Two strictly correlated dipoles in a Gaussian dot with a power-law core

In the continuous plane, two dipoles have a density ρ that is the sum of a part ∝ (1 + r²/4)⁻⁴, holding 1.5, and a part ∝ exp(−r²/9), holding 0.5. Pairs at distance d repel with w = 1/d³. V is the least mean repulsion of any plan, a joint distribution of the two positions with density ρ.

Bounds on the repulsion are rounded outwards (lower ones down, upper ones up). Gaps come from the printed numbers.

The distance is at most r₁ + r₂, with equality on opposite sides of the centre. Its mean is therefore at most ∫rρ ≈ 1.5·1.178 + 0.5·2.659 ≈ 3.097, and as w is falling and convex, V ≥ w(∫rρ) ≥ 0.0336. Convexity also makes it best to match small radii with large ones, since swapping partners brings two distances closer together whenever one pair has both larger radii. With N(r) the mean number within r, the optimal plan has N(r₁) = t and N(r₂) = 2 − t, for t uniform in (0, 1). The two radii meet at r = 1.23.

To bound its energy, cut t into K equal slices. Since w is convex, a pair's mean repulsion in a slice is at least w at its mean distance (Jensen), and at most the chord of w there, drawn across all distances that the positions' ranges allow (w at the least, if they are unbounded). For K = 5, with the chords from unrounded radii:
t | inner radius | outer radius | mean distance | repulsion ≥ | ≤
0 to 0.2 | 0 to 0.430 | 3.16 to ∞ | 0.281 + 4.21 | 0.0110 | 0.0317
0.2 to 0.4 | 0.430 to 0.637 | 2.29 to 3.16 | 0.5369 + 2.677 | 0.0301 | 0.0353
0.4 to 0.6 | 0.637 to 0.825 | 1.80 to 2.29 | 0.7316 + 2.029 | 0.0475 | 0.0519
0.6 to 0.8 | 0.825 to 1.02 | 1.48 to 1.80 | 0.919 + 1.63 | 0.0603 | 0.0642
0.8 to 1 | 1.02 to 1.23 | 1.23 to 1.48 | 1.118 + 1.346 | 0.0668 | 0.0705

Averaging over the slices, with the last upper bound standing for V in gap/V:
K | V ≥ | V ≤ | gap/V | time
1 | 0.0336 | 0.5440 | 1167% | <0.01 s
2 | 0.0407 | 0.1038 | 144% | <0.01 s
5 | 0.04314 | 0.05072 | 17% | 0.01 s
20 | 0.04369 | 0.04418 | 1.1% | 0.03 s
100 | 0.0437377 | 0.0437647 | 0.062% | 0.2 s
500 | 0.04374057 | 0.04374271 | 0.0049% | 0.7 s

The dual certificate is the Kantorovich potential u, with u′(r) = w′(r + f), where f is the partner's radius, and u(∞) = 0. Then u(r₁) + u(r₂) − w(d) is greatest on the plan, where it equals 0.1666, so V = ∫ρu − 0.1666. Uncertified values:
r | N(r) | f | w(r + f) | u(r) | u(f)
0.092 | 0.010 | 6.05 | 0.0043 | 0.1665 | 0.0044
0.21 | 0.051 | 4.65 | 0.0087 | 0.1661 | 0.0092
0.37 | 0.152 | 3.49 | 0.0174 | 0.1646 | 0.0193
0.54 | 0.301 | 2.648 | 0.0309 | 0.1611 | 0.0364
0.69 | 0.455 | 2.1328 | 0.0445 | 0.1554 | 0.0556
0.82 | 0.595 | 1.8135 | 0.0548 | 0.1483 | 0.0731
0.97 | 0.754 | 1.542 | 0.0631 | 0.1379 | 0.0918
1.1 | 0.884 | 1.363 | 0.0669 | 0.1276 | 0.1059
1.3 | 1.064 | 1.154 | 0.0677 | 0.1111 | 0.1232
1.6 | 1.284 | 0.934 | 0.0615 | 0.0875 | 0.1405
2.3 | 1.602 | 0.6351 | 0.0395 | 0.0483 | 0.1578
3.5 | 1.849 | 0.369 | 0.0173 | 0.0192 | 0.1647